The low levels of NeH₆¹⁵⁺ as a centred stretched octahedron

Nucleus 1 (charge 10) is at (0,0,0); nuclei 2–5 (charge 1) are at height z = 0, 2 from the z axis, at azimuths 0°, 90°, 180° and 270°; nucleus 6 (charge 1) is at (0,0,2.5); nucleus 7 (charge 1) is at (0,0,−2.5). They are held fixed. An electron in ℝ³, at distances r₁, …, r₇ from them, has H = −½Δ − 10/r₁ − 1/r₂ − … − 1/r₇ in atomic units. Which levels lie below −7.22, and in what order?

Bounds are rounded outwards (lower ones down, upper ones up). Gaps come from the printed bounds.

The point group D₄h makes the sites within {2–5} and {6,7} equivalent. Its 10 symmetry sectors are named here by a function that belongs to each, about the centroid, (s) being the invariant one and φ the azimuth; (x,y) and (xz) are 2-fold. The second level of (s) is called 2(s). One s orbital on each of the 7 sites spans 3×(s), (x,y), (z) and (x²−y²), and the 21 p orbitals span 2×(s), 4×(x,y), 3×(z), (xy), 2×(xz), (x²−y²), (z(x²−y²)) and (sin 4φ).

Charge 10 alone has shells at −50, −25/2 and −50/9, and the others add −2.80 at its site. First-order perturbation theory within each shell is uncertified, and its states, described in brackets, needn't resemble the true ones. Matched to each sector's levels by rank, it puts 1(s) (1s) near −52.80, 1(x,y) (2p) near −15.31, 2(s) (2s) near −15.30, 1(z) (2p) near −15.29, 1(x²−y²) (3d) near −8.457, 3(s) (mostly 3d) near −8.415, 2(x,y) (3p) near −8.382, 1(xy) (3d) near −8.342, 1(xz) (3d) near −8.301, 4(s) (mostly 3s) near −8.277 and 2(z) (3p) near −8.267.

By Birman–Schwinger, the levels below −(3.8)²/2 are as many as the eigenvalues above 3.8 of Σ ZᵢPᵢₙ/n, where Zᵢ is site i's charge and Pᵢₙ projects on its shell n of Sturmians (hydrogen orbitals with exponent 3.8) in the inner product of −½Δ + 7.22. Past shell N, replacing 1/n by 0 can only lower that count, and by 1/(N+1) only raise it. The larger count is finite once 16/(N+1) < 3.8, from N = 4 on. Interval arithmetic gives these numbers of levels in each sector, and of states in all:
N | (s) | (x,y) | (z) | (xy) | (xz) | (x²−y²) | others | states | time
2 | ≥2 | ≥1 | ≥1 | ≥0 | ≥0 | ≥0 | ≥0 | ≥5 | 30 ms
3 | ≥2 | ≥1 | ≥1 | ≥0 | ≥0 | ≥0 | ≥0 | ≥5 | 40 ms
4 | 2–6 | 1–3 | 1–3 | 0–1 | 0–1 | 0–2 | 0 | 5–20 | 90 ms
6 | 3–4 | 2 | 1–2 | 0–1 | 0–1 | 0–1 | 0 | 8–14 | 0.1 s
8 | 4 | 2 | 2 | 1 | 1 | 1 | 0 | 14 | 0.2 s
So exactly 14 states, not counting spin, lie below −7.22.

Moving the exponent from 3.8 until a count changes encloses each level E.
level | N=4 (0.3 s) | N=8 (0.6 s) | N=14 (7.5 s) | functions | last gap/(−E)
1(s) | [−62.8, −49.9] | [−56.9, −50.0] | [−54.3, −50.9] | 592 | 7%
2(s) | [−19.3, −12.7] | [−16.6, −14.6] | [−15.84, −14.89] | 592 | 6%
3(s) | [−10.6, −6.6] | [−8.96, −8.03] | [−8.65, −8.34] | 592 | 4%
4(s) | [−10.4, −6.0] | [−8.57, −7.65] | [−8.36, −8.16] | 592 | 2%
1(x,y) | [−19.3, −12.6] | [−16.3, −13.7] | [−15.48, −14.94] | 952 | 4%
2(x,y) | [−10.5, −6.5] | [−8.93, −7.75] | [−8.54, −8.20] | 952 | 4%
1(z) | [−19.3, −12.5] | [−16.3, −13.7] | [−15.46, −14.92] | 520 | 4%
2(z) | [−10.4, −6.5] | [−8.82, −7.60] | [−8.41, −8.05] | 520 | 4%
1(xy) | [−10.4, −6.3] | [−8.57, −7.71] | [−8.365, −8.281] | 444 | 1%
1(xz) | [−10.4, −6.1] | [−8.54, −7.63] | [−8.325, −8.238] | 819 | 1%
1(x²−y²) | [−10.5, −6.2] | [−8.68, −7.88] | [−8.493, −8.419] | 500 | 0.9%
Of 47 pairs of levels in different sectors, these columns order 24, 24 and 29. N = 14 proves 1(s) < (2(s), 1(x,y), 1(z), not fully ordered) < (3(s), 2(x,y), 1(x²−y²), 2(z), 1(xy), 4(s), 1(xz), not fully ordered).

The counts are also what Lehmann's method needs. If (H−λ)(H+7.22) is negative on the span of m independent trial functions of a sector, the top m of its counted levels lie above λ. With Ritz's upper bounds, even-tempered s, p, d and f Gaussians of that symmetry give
1(s) in [−52.8016, −52.7999], 2(s) in [−15.3019, −15.2999], 3(s) in [−8.4472, −8.4385] and 4(s) in [−8.2905, −8.2831] (180 functions, 37 s);
1(x,y) in [−15.3083, −15.3072] and 2(x,y) in [−8.4143, −8.4085] (162 functions, 78 s);
1(z) in [−15.2864, −15.2852] and 2(z) in [−8.2814, −8.2715] (113 functions, 28 s);
1(xy) in [−8.3506, −8.3448] (54 functions, 15 s);
1(xz) in [−8.3103, −8.3039] (86 functions, 49 s);
1(x²−y²) in [−8.4787, −8.4751] (97 functions, 23 s).
Taking the better of each pair of bounds, 1(s) < 1(x,y) < 2(s) < 1(z) < 1(x²−y²) < 3(s) < 2(x,y) < 1(xy) < 1(xz) < 4(s) < 2(z).

The first excitation, to 1(x,y), costs between 37.4 and 37.5. Among the pairs of levels in different sectors that the first-order estimate orders, these bounds confirm 47 and reverse none.

With all lengths times 0.5, N = 14 gives 1(s) in [−56.2, −54.8], 1(x,y) in [−18.175, −18.083], 2(s) in [−18.33, −17.81], 1(z) in [−18.012, −17.917], 1(x²−y²) in [−11.332, −11.320], 3(s) in [−11.061, −11.047], 2(x,y) in [−10.53, −10.41], 1(xy) in [−10.5804, −10.5714], 1(xz) in [−10.5041, −10.4950], 4(s) in [−10.42, −10.03] and 2(z) in [−10.444, −10.346]. So on the way 2(x,y) crosses 1(xy).